Local energies for the spin-1/2 XXZ model on a graph of six sites and eleven bonds

The bonds ⟨ij⟩ are 1–2, 1–3, 1–4, 1–5, 2–4, 2–6, 3–4, 3–5, 3–6, 4–5, 5–6. H = Σ J [Δ SᵢᶻSⱼᶻ − SᵢˣSⱼˣ − SᵢʸSⱼʸ], in the sector whose total Sᶻ is N below its maximum. Enclose the lowest eigenvalue E₀ for
  (a) N = 2; J = 8 on 1–3, 1–5, 2–6, 3–4, 4–5 and 4 elsewhere; Δ = 1
  (b) N = 2; J = 4; Δ = 1
  (c) N = 2; J = 8 on 2–6 and 4 elsewhere; Δ = −2

Bounds are rounded outwards (lower ones down, upper ones up). Percentages come from the rounded numbers as printed.

(a) No off-diagonal element is positive, so by Perron–Frobenius some ground state is nonnegative and has every symmetry. Up to the site permutations (1 3 4 5)(2 6) and (1 4), the amplitudes (with their weights) are ψ₁ on ↓↓↑↑↑↑ (4), ψ₂ on ↓↑↓↑↑↑ (4), ψ₃ on ↓↑↑↓↑↑ (2), ψ₄ on ↓↑↑↑↑↓ (4), ψ₅ on ↑↓↑↑↑↓ (1). The weight w counts the configurations that share an amplitude. H is symmetric for the squared norm Σ wψ², and ⟨H⟩ = Σ wψ(Hψ)/Σ wψ². On the amplitudes, H acts as
  (Hψ)₁ = −2ψ₁ − 2ψ₃ − 12ψ₄
  (Hψ)₂ = −4ψ₂ − 8ψ₃ − 4ψ₄
  (Hψ)₃ = −4ψ₁ − 16ψ₂ − 4ψ₃
  (Hψ)₄ = −12ψ₁ − 4ψ₂ − 6ψ₄ − 2ψ₅
  (Hψ)₅ = −8ψ₄ + 8ψ₅
The row sums are −16, −16, −24, −24, 0, so E₀ ≥ −24 (Gershgorin).

For any positive ψ, the lowest level is a weighted average of the entry-by-entry ratios Hψ/ψ, as the overlap of ψ with that nonnegative ground state shows. So the least ratio is a lower bound (Barta), while ⟨H⟩ is an upper bound. ψ = (4, 4, 5, 5, 2) gives Hψ = (−78, −76, −100, −98, −24), with ratios −19.5, −19, −20, −19.6, −12. The least gives E₀ ≥ −20, and ⟨H⟩ = (−1248 − 1216 − 1000 − 1960 − 48)/(64 + 64 + 50 + 100 + 4) = −912/47 ≤ −19.4042.

ψ = (13, 13, 17, 16, 5) gives Hψ = (−252, −252, −328, −314, −88), with ratios of about −19.38, −19.38, −19.29, −19.625, −17.6. The least gives E₀ ≥ −157/8 = −19.625, and ⟨H⟩ = (−13104 − 13104 − 11152 − 20096 − 440)/(676 + 676 + 578 + 1024 + 25) ≤ −19.4347.

ψ = (58, 57, 74, 72, 21) gives Hψ = (−1128, −1108, −1440, −1398, −408), with ratios of about −19.45, −19.44, −19.46, −19.42, −19.43. The least gives E₀ ≥ −720/37 ≥ −19.4595, and ⟨H⟩ = (−261696 − 252624 − 213120 − 402624 − 8568)/(13456 + 12996 + 10952 + 20736 + 441) ≤ −19.4368.

Hence −19.4595 ≤ E₀ ≤ −19.4368, a gap of 0.15% of the trial energy's depth below the best unsymmetrized configuration (at −4). Numerically (uncertified) E₀ ≈ −19.4369, so the lower bound has over 99% of the slack.

(b) Now
  (Hψ)₁ = −ψ₁ − 2ψ₃ − 6ψ₄
  (Hψ)₂ = −5ψ₂ − 4ψ₃ − 4ψ₄
  (Hψ)₃ = −4ψ₁ − 8ψ₂ − ψ₃
  (Hψ)₄ = −6ψ₁ − 4ψ₂ − 5ψ₄ − 2ψ₅
  (Hψ)₅ = −8ψ₄ + 3ψ₅
The row sums are −9, −13, −13, −17, −5, so E₀ ≥ −17.

ψ = (4, 5, 5, 6, 3) gives Hψ = (−50, −69, −61, −80, −39), with ratios of about −12.5, −13.8, −12.2, −13.33, −13. The least gives E₀ ≥ −69/5 = −13.8, and ⟨H⟩ = (−800 − 1380 − 610 − 1920 − 117)/(64 + 100 + 50 + 144 + 9) = −4827/367 ≤ −13.1525.

ψ = (10, 14, 13, 16, 8) gives Hψ = (−132, −186, −165, −212, −104), with ratios of about −13.2, −13.29, −12.69, −13.25, −13. The least gives E₀ ≥ −93/7 ≥ −13.2858, and ⟨H⟩ = (−5280 − 10416 − 4290 − 13568 − 832)/(400 + 784 + 338 + 1024 + 64) = −5731/435 ≤ −13.1747.

ψ = (52, 73, 65, 84, 42) gives Hψ = (−686, −961, −857, −1108, −546), with ratios of about −13.19, −13.16, −13.18, −13.19, −13. The least gives E₀ ≥ −343/26 ≥ −13.1924, and ⟨H⟩ = (−142688 − 280612 − 111410 − 372288 − 22932)/(10816 + 21316 + 8450 + 28224 + 1764) ≤ −13.1774.

Hence −13.1924 ≤ E₀ ≤ −13.1774, a gap of 0.15% of the trial energy's depth below the best unsymmetrized configuration (at −3). Numerically E₀ ≈ −13.1775, so the lower bound has over 99% of the slack.

(c) Now
  (Hψ)₁ = −2ψ₁ − 2ψ₃ − 8ψ₄
  (Hψ)₂ = −4ψ₂ − 4ψ₃ − 4ψ₄
  (Hψ)₃ = −4ψ₁ − 8ψ₂
  (Hψ)₄ = −8ψ₁ − 4ψ₂ + 6ψ₄ − 2ψ₅
  (Hψ)₅ = −8ψ₄ − 8ψ₅
The row sums are −12, −12, −12, −8, −16, so E₀ ≥ −16.

ψ = (1, 1, 1, 1, 2) gives Hψ = (−12, −12, −12, −10, −24), with ratios −12, −12, −12, −10, −12. The least gives E₀ ≥ −12, and ⟨H⟩ = (−48 − 48 − 24 − 40 − 48)/(4 + 4 + 2 + 4 + 4) = −104/9 ≤ −11.5555.

ψ = (40, 42, 43, 37, 82) gives Hψ = (−462, −488, −496, −430, −952), with ratios of about −11.55, −11.62, −11.53, −11.62, −11.61. The least gives E₀ ≥ −430/37 ≥ −11.6217, and ⟨H⟩ = (−73920 − 81984 − 42656 − 63640 − 78064)/(6400 + 7056 + 3698 + 5476 + 6724) ≤ −11.5917.

Hence −11.6217 ≤ E₀ ≤ −11.5917, a gap of 0.84% of the trial energy's depth below the best unsymmetrized configuration (at −8). Numerically E₀ ≈ −11.5919, so the lower bound has over 99% of the slack.